Bounds on the barrier to linearity of HNP

HNP lies in the yz plane, with z pointing from N to P and H on the +y side. The geometries, and the symmetries whose lowest states are wanted, are (each labelled in its own group):
∠HNP | N–H | N–P | state | configuration
125° | 1.03 Å | 1.56 Å | ²A′ in Cs | 6a′² 7a′² 8a′² 9a′² 2a″² 10a′¹
150° | 1.01 Å | 1.54 Å | ²A′ in Cs | 6a′² 7a′² 8a′² 9a′² 2a″² 10a′¹
180° | 1.00 Å | 1.53 Å | ²B₁ in C₂v | 5σ² 6σ² 7σ² 2π⁴ 3π¹

At each geometry Ĥ is the Coulomb Hamiltonian of 11 electrons (12 more are frozen) in 9 orbitals: the highest occupied orbitals of restricted Hartree–Fock in cc-pVTZ, and the virtual combinations that complete the STO-3G space by largest overlap. Its rounded integrals define a finite-basis problem, not the continuum one. Bound the energy differences, in mEh, from k Lanczos steps on each Hartree–Fock (HF) determinant. Bounds are rounded outwards. Widths are taken from the printed bounds; other table entries, intermediate steps and diagnostics use unrounded values.

As exceptions, Ritz differences, bounds on differences and percentages based on them come from bounds that are already rounded. The percentage after “at least” is rounded down.

Count each spectrum from its own HF energy (−395.751 Eh at 125°), so that the first Lanczos element is a₁ = 0. Later diagonal elements are a_k, and off-diagonal ones b_k. β is the second level rounded down, proved by an untimed Cholesky factorization of the whole matrix with its lowest state lifted. Percentages are the largest uncertified weights of excitations.
∠HNP | HF energy | states | second level | β | largest part of b₁² | b₁ | a₂ | b₂
125° | 0 | 3080 | 76% 9a′ → 10a′ | 85 | 11% 2a″² → 3a″² | 379.09 | 1836.69 | 823.04
150° | 5.78487 | 3080 | 69% 9a′ → 10a′ | 99 | 10% 2a″² → 3a″² | 375.04 | 1875.25 | 853.53
180° | 11.79303 | 1512 | 92% 2π → 3π | 109 | 18% 2π² → 3π² | 371.23 | 1898.98 | 871.54

The lowest Ritz value U is an upper bound, and Temple's U − σ²/(β − U) a lower one. Lehmann's, the best from the same moments, is the lowest level after adding the diagonal element that makes β an eigenvalue. Take k = 2. At 125°, U = 1836.69/2 − √(1836.69²/4 + 379.09²) ≈ −75.17, with the residual σ = 823.04×75.17/√(379.09² + 75.17²) = 160.08, so Temple gives −75.17 − 160.08²/160.17 ≈ −235.2. Lehmann's extra element is 85 + 823.04²/(1836.69 − 85 + 379.09²/85) = 281.8, which gives −212.2. At 180°, U = 1898.98/2 − √(1898.98²/4 + 371.23²) ≈ −69.99, with the residual σ = 871.54×69.99/√(371.23² + 69.99²) = 161.47, so Temple gives −69.99 − 161.47²/178.99 ≈ −215.7. Lehmann's extra element is 109 + 871.54²/(1898.98 − 109 + 371.23²/109) = 357.7, which gives −193.2.

To enclose the difference between 180° and 125° (uncertified, 16.84), start from that of the HF energies, add a bound on the first one's correlation energy, and subtract the opposite bound on the second's. The correlation energies shown use Lehmann's bound:
k | ms | correlation, 125° | correlation, 180° | Ritz difference (no bound) | Temple | Lehmann | width/difference
1 | 15 | [−1690.8, 0] | [−1264.4, 0] | 11.8 | [−1252.7, 1702.6] | [−1252.7, 1702.6] | 180
2 | 29 | [−212.2, −75.1] | [−193.2, −69.9] | 17.0 | [−128.9, 177.1] | [−106.4, 154.1] | 15
3 | 44 | [−122.6, −85.6] | [−117.0, −80.5] | 16.89 | [−38.1, 70.1] | [−19.7, 53.9] | 4.4
4 | 60 | [−103.1, −89.2] | [−98.1, −84.4] | 16.59 | [−7.2, 40.5] | [2.8, 30.5] | 1.6
6 | 92 | [−94.2, −91.5] | [−89.1, −86.6] | 16.69 | [11.8, 22.3] | [14.1, 19.4] | 0.31
8 | 130 | [−92.77, −92.18] | [−87.66, −87.22] | 16.75 | [15.78, 18.25] | [16.31, 17.35] | 0.062
10 | 160 | [−92.56, −92.39] | [−87.482, −87.383] | 16.80 | [16.517, 17.381] | [16.701, 16.971] | 0.016
12 | 190 | [−92.498, −92.459] | [−87.443, −87.421] | 16.83 | [16.778, 16.940] | [16.809, 16.871] | 0.0037
16 | 270 | [−92.481, −92.477] | [−87.435, −87.433] | 16.84 | [16.833, 16.852] | [16.835, 16.842] | 0.00042

Against the uncertified −92.48 and −87.43, the printed upper bounds at k = 4 are off by 3.28 and 3.03, which cancel to 0.25 in their difference. In the enclosure they add, along with Lehmann's 10.62 and 10.67, to 27.6 before its own rounding. The first row to prove that 180° lies above 125° is k = 4. Correlation within this space raises the difference by at least 42%.

∠HNP | largest weights (uncertified) | correlation, k = 16 | above 125° | kJ/mol | CCSD(T), kJ/mol
125° | 92% ROHF and 2.2% 2a″² → 3a″² | [−92.481, −92.477] | 0 | 0 | 0
150° | 93% ROHF and 2.0% 2a″² → 3a″² | [−89.750, −89.747] | [8.511, 8.519] | [22.34, 22.37] | 15.4
180° | 93% ROHF and 3.2% 2π² → 3π² | [−87.435, −87.433] | [16.835, 16.842] | [44.20, 44.22] | 32.3

No other symmetry of the same spin in this space falls below these bounds. So in this model any path from 125° through the 180° geometry climbs at least 44.20 kJ/mol; other paths are not bounded. The last column, uncertified, correlates the valence electrons in all of cc-pVTZ. It puts 180° 27% below the middle of its interval, an effect of the small space that the bounds do not cover.